Is there a complete gap above band 3 of a centred rectangular lattice with plane group c2mm?

An atom in the infinite continuum has H = −∇² + V with

V = −5 cos x cos y − 3 cos 2x.

The coordinates are the phases bᵢ·r of the conventional cell's reciprocal basis, so ∇² = ∂x² + 2∂y², with energies in units of ħ²b₁²/2m. Reciprocal vectors G = (h, j) have integer entries with h + j even, and |G|² = h² + 2j². Bound Δ = min E₄(k) − max E₃(k), over the whole Brillouin zone of the primitive cell.

Bounds are rounded outwards (lower ones down, upper ones up), and squared distances are rounded up. Percentages and bounds on Δ come from the printed numbers, unless marked “before rounding” or “by slope”.

Term by term, V ≥ v = −(5×1 + 3×1) = −8. Treated as separate oscillators (uncertified), the wells give Δ ≈ 3.1.

well at (in units of π) | per primitive cell | V | curvatures κ | quanta √(2κ) | lowest level
(0, 0) | 1 | −8.00 | 10.0, 17.0 | 4.47, 5.83 | −2.85

Symmetry and time reversal leave 1/4 of the zone, a quadrilateral with corners Γ = (0, 0), (1, 0), (1, 1/4) and (0, 3/4), where |k|² ≤ 9/8. Plane waves up to a cutoff give upper bounds. On the rest H(k) ≥ d(G) = (|G| − |k|max)² − 8. If every d exceeds 3.7, subtracting Σ V|G⟩⟨G|V/(d − 3.7) over them (Schur) gives a lower matrix, whose levels below 3.7 are lower bounds at every k. Where a coarse search puts the edges, the two matrices give:

G² up to | waves | least d | E₃ at Γ | E₄ at Γ
8 | 9 | (√11 − 1.06)² − 8 ≈ −2.9 | ≤ 2.465, no lower bound | ≤ 2.978, no lower bound
19 | 23 | (√24 − 1.06)² − 8 ≈ 6.7 | [1.404, 1.588] | [2.389, 2.512]
44 | 51 | (√48 − 1.06)² − 8 ≈ 26.4 | [1.55807, 1.55820] | [2.493168, 2.493219]

With 51 waves, the symmetry points and corners show that Δ ≤ 2.494 − 1.558 = 0.936:

k | levels for V = 0 | lower bands, roughly | E₃ | E₄
Γ | 0, 3 (×4) | −3.33, 0.48 | [1.558, 1.559] | [2.493, 2.494]
(1/2, 1/2) | 3/4 (×2), 11/4 (×2) | −3.30, 0.21 | [1.343, 1.344] | [3.437, 3.439]
(1, 0) | 1 (×2), 2 (×2) | −3.29, 0.33 | [1.046, 1.048] | [2.675, 2.676]
(1, 1/4) | 9/8 (×3), 25/8 | −3.29, 0.26 | [1.112, 1.113] | [3.061, 3.062]

In between, use that H(k) − |k|² is affine in k. Cut the domain into six cells and freeze the three lowest states of each centre. Their top Ritz value is at least E₃ and convex in k, so the corners prove E₃ ≤ 2.046:

corners | top Ritz value there
Γ, (1/2, 0), (1/2, 1/8) | 1.856, 1.304, 1.322
Γ, (1/2, 1/8), (1/2, 1/2) | 1.905, 1.367, 1.527
Γ, (1/2, 1/2), (0, 3/4) | 2.046, 1.555, 1.413
(1/2, 0), (1, 0), (1/2, 1/8) | 1.287, 1.188, 1.318
(1/2, 1/8), (1, 0), (1, 1/4) | 1.412, 1.098, 1.162
(1/2, 1/8), (1, 1/4), (1/2, 1/2) | 1.332, 1.283, 1.575

For E₄, cut the domain afresh, and in each cell add to the lower matrix a large multiple of the projector on the centre's three lowest states. That has rank three, so the least eigenvalue μ is still at most E₄. For any point c, μ − |k − c|² is concave in k, so its least value at the corners bounds the whole cell. With rounded entries this gives E₄ ≥ 2.174:

corners | μ there | c | squared distance to c | least difference
Γ, (1/4, 1/4), (0, 3/8) | 2.290, 2.931, 3.205 | Γ | 0, 0.188, 0.282 | 2.290
Γ, (1/2, 1/8), (1/2, 1/2) | 2.247, 2.768, 3.325 | Γ | 0, 0.282, 0.750 | 2.247
Γ, (1, 0), (1, 1/4) | 2.290, 2.612, 2.899 | (0.34, 0) | 0.116, 0.436, 0.561 | 2.174
(0, 3/8), (1/2, 1/2), (0, 3/4) | 3.261, 3.231, 2.960 | (0.07, 0.72) | 0.243, 0.282, 0.007 | 2.949
(1/4, 1/4), (1/2, 1/2), (0, 3/8) | 2.902, 3.425, 3.269 | (1/4, 1/4) | 0, 0.188, 0.094 | 2.902
(1/2, 1/8), (1, 1/4), (1/2, 1/2) | 2.715, 3.041, 3.177 | (1/2, 1/8) | 0, 0.282, 0.282 | 2.715

Conversely, E₃ ≥ 1.55807 at Γ and E₄ ≤ 2.493219 there too, so Δ ≤ 0.935149. The slack is the distance to that, as a share of its size. Now bisect the worst cell repeatedly, each half keeping its parent's bound if that is better. Here the corner values and distances aren't rounded. For comparison, the last column uses only that √(E + 8) has slope at most 1 in k, with at least as many cells.

cells | max E₃ ≤ | min E₄ ≥ | Δ ≥ | slack | time | Δ ≥, by slope
2 + 2 | 2.331 | 2.034 | −0.297 | 132% | 11 ms | −7.210
6 + 6 | 2.046 | 2.175 | 0.129 | 86% | 48 ms | −4.882
24 + 24 | 1.575 | 2.484 | 0.909 | 2.8% | 0.2 s | −1.599
100 + 100 | 1.55820 | 2.49316 | 0.93496 | 0.020% | 0.9 s | 0.040

So 0.93496 ≤ Δ ≤ 0.935149, and the gap is complete. Before rounding, the cutoff's uncertainty in the two levels behind the upper bound makes up nearly all of this interval. Discarding the cells whose bounds rule them out puts the maximum within 0.14 of Γ and the minimum within 0.0083 of Γ, up to symmetry. The oscillator estimate is about 3.3 times the gap.

The same proof at other depths gives:

V scaled by | max E₃ | min E₄ | Δ
0.25 | [2.914, 2.915] | [2.179, 2.183] | [−0.736, −0.731]
0.5 | [2.679, 2.681] | [2.440, 2.445] | [−0.241, −0.234]
0.75 | [2.221, 2.222] | [2.493, 2.494] | [0.271, 0.273]
1 | [1.55807, 1.55820] | [2.49316, 2.493219] | [0.93496, 0.935149]

The gap opens between 0.5 and 0.75 times this depth.